Effective mass along ∇x from the ground state's density, in a body-centred tetragonal lattice with space group I422

In the infinite continuum, H = −∇² + (∇²√ρ)/√ρ has ground state √ρ, where

ρ = 1 + 0.3 C₁ + 0.2 C₂
C₁ = cos x cos z + cos y cos z
C₂ = sin 2x sin y sin z − sin x sin 2y sin z

The coordinates are the phases of the reciprocal basis vectors, in which ∇² = ∂x² + ∂y² + 1.5∂z². For small k along ∇x the lowest band is φ|k|². Bound φ = m/m*, which is also a mean-field condensate's superfluid fraction at this density.

Bounds are rounded outwards (lower ones down, upper ones up). Percentages come from the printed numbers.

For periodic u, the state √ρ exp(iκ(x + u)) has energy κ²J, where J = ⟨ρ|∇(x + u)|²⟩ is a mean over the cell. The best u is exact to order κ², so φ = min J. Subdividing the cell proves 0.39 ≤ ρ ≤ 1.61, so φ ≥ 0.39. By Cauchy–Schwarz, any conserved current also gives a lower bound. A uniform one gives φ ≥ 1/⟨1/ρ⟩ ≥ 0.93, and straight streamlines (Leggett) the mean of each line's harmonic mean, φ ≥ 0.96. At fixed x, ρ averages to 1, so no u(x) improves on φ ≤ 1.

Any u has a residual r = ∇·ρ∇(x + u), and correcting it would lower J by exactly ⟨r (−∇·ρ∇)⁻¹ r⟩. Replacing ρ there by its extremes puts the minimum between J − R/0.39 and J − R/1.61, where R = ⟨r (−∇²)⁻¹ r⟩. These 24 waves are needed, with −∇²f = tf:

wave | t | mean square
f₁ = sin x cos z | 2.5 | 1/4
f₂ = cos 2x sin y sin z | 6.5 | 1/8
f₃ = cos x sin 2y sin z | 6.5 | 1/8
f₄ = sin x cos y | 2 | 1/4
f₅ = sin 2x | 4 | 1/2
f₆ = cos x sin y sin 2z | 8 | 1/8
f₇ = sin x cos y cos 2z | 8 | 1/8
f₈ = sin 3x cos y | 10 | 1/4
f₉ = sin 2x cos 2z | 10 | 1/4
f₁₀ = sin x cos 3y | 10 | 1/4
f₁₁ = sin 2y sin 2z | 10 | 1/4
f₁₂ = cos 2x sin 2y sin 2z | 14 | 1/8
f₁₃ = sin 4x | 16 | 1/2
f₁₄ = cos 3x sin y sin 2z | 16 | 1/8
f₁₅ = sin 3x cos y cos 2z | 16 | 1/8
f₁₆ = cos x sin 3y sin 2z | 16 | 1/8
f₁₇ = sin x cos 3y cos 2z | 16 | 1/8
f₁₈ = sin 3x cos 3y | 18 | 1/4
f₁₉ = sin 4x cos 2y | 20 | 1/4
f₂₀ = sin 2x cos 4y | 20 | 1/4
f₂₁ = sin 4x cos 2z | 22 | 1/4
f₂₂ = sin 3x cos 3y cos 2z | 24 | 1/8
f₂₃ = sin 4x cos 2y cos 2z | 26 | 1/8
f₂₄ = sin 2x cos 4y cos 2z | 26 | 1/8

∇x·∇C₁ = −f₁ and ∇x·∇C₂ = 2 f₂ − f₃. So u = 0 has r = −0.3 f₁ + 0.4 f₂ − 0.2 f₃ and R = 0.3²×(1/4)/2.5 + 0.4²×(1/8)/6.5 + 0.2²×(1/8)/6.5 ≈ 0.01285, giving 0.967 ≤ φ ≤ 0.993. Next vary u in f₁, f₂ and f₃.

−∇·(C₁∇f₁) = (1/2) f₄ + (1/2) f₅ + 2 f₇ + (5/4) f₉
−∇·(C₂∇f₁) = (1/2) f₆ − (3/4) f₁₁ + (5/4) f₁₂ − (3/2) f₁₄
−∇·(C₁∇f₂) = (3/2) f₆ + (9/4) f₁₂ + (5/2) f₁₄
−∇·(C₂∇f₂) = (1/8) f₄ − (1/2) f₇ − (5/8) f₈ − (5/8) f₁₀ + f₁₃ + f₁₅ + f₁₇ + (9/8) f₁₈ − (5/4) f₁₉ − (11/8) f₂₁ − (3/2) f₂₂ + (13/8) f₂₃
−∇·(C₁∇f₃) = (3/2) f₆ + (7/4) f₁₁ + (9/4) f₁₂ + (5/2) f₁₆
−∇·(C₂∇f₃) = (1/8) f₄ − (1/4) f₅ − (1/2) f₇ + (5/8) f₈ + (5/8) f₉ − (5/8) f₁₀ − f₁₅ + f₁₇ − (9/8) f₁₈ + (5/4) f₂₀ + (3/2) f₂₂ − (13/8) f₂₄

With coefficients c₁, c₂ and c₃, J = 1 + 0.15 c₁ − 0.1 c₂ + 0.05 c₃ + 0.625 c₁² + 0.8125 c₂² + 0.8125 c₃². Near its minimum, u = −0.12 f₁ + 0.06 f₂ − 0.03 f₃ has J ≈ 0.987156 and
r = 0.01 f₂ − 0.005 f₃ + 0.01725 f₄ + 0.0165 f₅ − 0.0015 f₆ + 0.075 f₇ + 0.01125 f₈ + 0.04875 f₉ + 0.00375 f₁₀ − 0.00225 f₁₁ + 0.00975 f₁₂ − 0.012 f₁₃ − 0.081 f₁₄ − 0.018 f₁₅ + 0.0225 f₁₆ − 0.006 f₁₇ − 0.02025 f₁₈ + 0.015 f₁₉ + 0.0075 f₂₀ + 0.0165 f₂₁ + 0.027 f₂₂ − 0.0195 f₂₃ − 0.00975 f₂₄.
Then R ≈ 0.000306 (its largest parts being 29% from f₇, 19% from f₉ and 17% from f₁₄), so 0.98637 ≤ φ ≤ 0.98697. The best u has the symmetry of ∇x·∇ρ, and all such waves up to a cutoff give:

symmetrized waves in u | J ≤ | φ ≥ | φ ≤ | width/(1 − φ) | time
8 with t ≤ 6.5 | 0.98709 | 0.98645 | 0.98693 | 3.6% | 1 ms
19 with t ≤ 14 | 0.98692 | 0.98668 | 0.98686 | 1.4% | 23 ms
43 with t ≤ 22 | 0.986831 | 0.986806 | 0.986825 | 0.14% | 1 ms
103 with t ≤ 38.5 | 0.98682061 | 0.98681977 | 0.98682041 | 0.0049% | 2 ms
227 with t ≤ 64 | 0.98682028 | 0.98682026 | 0.98682028 | 0.00015% | 12 ms

So 1.01335574 ≤ m*/m ≤ 1.01335577. Second order in ρ − 1 gives 1 − 0.01285, which is provably too high, by about 2.5% of 1 − φ. Along ∇z, φ lies in [0.9694, 0.9695], so that direction is heavier.

Changing the modulation gives:

ρ | second order | certified φ
1 + 0.15 C₁ + 0.1 C₂ | 0.9968 | [0.9967, 0.9968]
1 + 0.2 C₂ | 0.9962 | [0.9961, 0.9962]
1 + 0.3 C₁ | 0.9910 | [0.9907, 0.9908]